The vorticity at which a superconducting ring nucleates in a non-uniform field

The linearized Ginzburg–Landau operator H = (−i∇ − A)² − 16r² acts on the continuum ring 1/3 < r < 1, with ∂ψ/∂r = 0 at r = 1/3 and ∂ψ/∂r = 0 at r = 1. The field is B = 6 − 8r², in the hole too, so A_φ = 3r − 2r³. Which angular factor e^(imφ) has the lowest level E, and what is E?

Bounds are rounded outwards (lower ones down, upper ones up). Gaps come from the printed numbers.

The enclosed flux is Φ = 3r² − 2r⁴ quanta, and sector m has the potential (m − Φ)²/r² − 16r². Since 25/81 ≤ Φ ≤ 1.125, any m < 0 or m > 2 has a higher potential everywhere than the nearer of those two, and can't be lowest. Put r = 1/3 + (2/3)x and call the radial function f(x). For f > 0 obeying the boundary conditions, a sector's lowest level lies within the range of Hf/f (Barta). When its numerator and denominator are expanded in x^j(1 − x)^(n − j), with n the larger degree, Hf/f is a weighted mean of the ratios of their coefficients. Numerical solutions suggest separating the sectors at −8.5.

m = 1: Hf = [−(6561 + 26244x + 26244x²)f″ − (13122 + 26244x)f′ + (7360 − 82688x − 117440x² − 93056x³ − 101312x⁴ − 54272x⁵ + 1024x⁶ + 16384x⁷ + 4096x⁸)f]/(2916 + 11664x + 11664x²), with f′(1) = 0 and f′(0) = 0.
  f = 4 + 10x² − 11x³ + 7x⁴ − 3x⁵, f′ = 20x − 33x² + 28x³ − 15x⁴,
  Hf/f = (−50890 − 342523x + 84043x² − 430080x³ − 893209x⁴ + 755798x⁵ − 279712x⁶ + 169088x⁷ + 96800x⁸ + 38304x⁹ + 15360x¹⁰ + 33280x¹¹ − 10240x¹² − 6144x¹³)/(5832 + 23328x + 37908x² + 42282x³ + 4374x⁴ − 27702x⁵ + 23328x⁶ − 17496x⁷).
The ratios are −50890/5832 ≈ −8.73, −1004093/99144 ≈ −10.13, −7995653/772740 ≈ −10.35, −36666665/3666870 ≈ −10.00, −112313054/11814174 ≈ −9.51, −247813903/27222318 ≈ −9.10, −408869718/46026144 ≈ −8.88, −510963534/57693060 ≈ −8.86, −481308210/53534844 ≈ −8.99, −334887615/36272124 ≈ −9.23, −165628557/17411436 ≈ −9.51, −54360801/5591430 ≈ −9.72, −10344510/1071630 ≈ −9.65, −820125/91854 ≈ −8.93, all below −8.5.

m = 0: Hf = [−(6561 + 13122x)f″ − 13122f′ − (2684 + 17704x + 43152x² + 48224x³ + 25600x⁴ + 3072x⁵ − 7168x⁶ − 2048x⁷)f]/(2916 + 5832x).
  f = 5 + 6x² − 3x⁴, f′ = 12x − 12x³,
  Hf/f = (−23038 − 100862x + 1083x² + 70628x³ − 94715x⁴ − 62898x⁵ + 2924x⁶ + 34120x⁷ + 29952x⁸ + 5376x⁹ − 5376x¹⁰ − 1536x¹¹)/(3645 + 7290x + 4374x² + 8748x³ − 2187x⁴ − 4374x⁵).
The ratios are −23038/3645 ≈ −6.32, −354280/47385 ≈ −7.48, −2274627/277749 ≈ −8.19, −8259685/977589 ≈ −8.45, −19196683/2302911 ≈ −8.34, −30481923/3807567 ≈ −8.01, −34332633/4489911 ≈ −7.65, −27912897/3755079 ≈ −7.43, −16235883/2169504 ≈ −7.48, −6392601/819396 ≈ −7.80, −1481328/180792 ≈ −8.19, −144342/17496 ≈ −8.25, all above −8.5.

m = 2: Hf = [−(6561 + 26244x + 26244x²)f″ − (13122 + 26244x)f′ + (69892 − 142304x − 156320x² − 51584x³ − 80576x⁴ − 54272x⁵ + 1024x⁶ + 16384x⁷ + 4096x⁸)f]/(2916 + 11664x + 11664x²).
  f = 1 + 3x² − 2x³, f′ = 6x − 6x²,
  Hf/f = (15263 − 149884x + 66044x² − 72944x³ − 132464x⁴ + 51808x⁵ − 68768x⁶ + 7360x⁷ + 57856x⁸ + 23552x⁹ − 10240x¹⁰ − 4096x¹¹)/(1458 + 5832x + 10206x² + 14580x³ + 5832x⁴ − 11664x⁵).
The ratios are 15263/1458 ≈ 10.47, 18009/21870 ≈ 0.82, −593331/148716 ≈ −3.99, −3704933/609444 ≈ −6.08, −11287722/1670868 ≈ −6.76, −21794310/3193020 ≈ −6.83, −29022246/4298184 ≈ −6.75, −27418986/4041576 ≈ −6.78, −18205317/2585034 ≈ −7.04, −8021187/1065798 ≈ −7.53, −2040471/253692 ≈ −8.04, −216513/26244 ≈ −8.25, all above −8.5.

So the ground state has m = 1. Polynomials fitted to flatten Hf/f about the numerical energies, checked exactly, for it and for m = 0, which lies about 1.44 higher:
degree | E ≥ | E ≤ | m = 0 level ≥ | ≤ | E's gap/splitting | seconds
3 | −10.6 | −7.8 | −10.2 | −6.6 | 1.9 | 0.01
4 | −10.6 | −7.8 | −8.5 | −7.2 | 1.9 | 0.02
6 | −9.46 | −9.19 | −7.918 | −7.866 | 0.19 | 0.02
8 | −9.356 | −9.318 | −7.8956 | −7.8902 | 0.026 | 0.03
11 | −9.3382 | −9.3368 | −7.89303 | −7.89289 | 9.7e-4 | 0.05
15 | −9.337533 | −9.337520 | −7.89296303 | −7.89296204 | 9.0e-6 | 0.06

The candidate sectors' lowest levels are about −7.8930 (m = 0), −9.3375 (m = 1) and −7.060 (m = 2).

The lowest sector as B is scaled:
factor | m | lower | upper
0.3 | 0 | −9.3709 | −9.3708
0.55 | 0 | −9.0256 | −9.0255
0.85 | 1 | −9.2718 | −9.2717
1 | 1 | −9.3376 | −9.3375
1.1 | 1 | −9.3415 | −9.3414
So E is lower at factor 0.85 than at 0.55, although the field is stronger.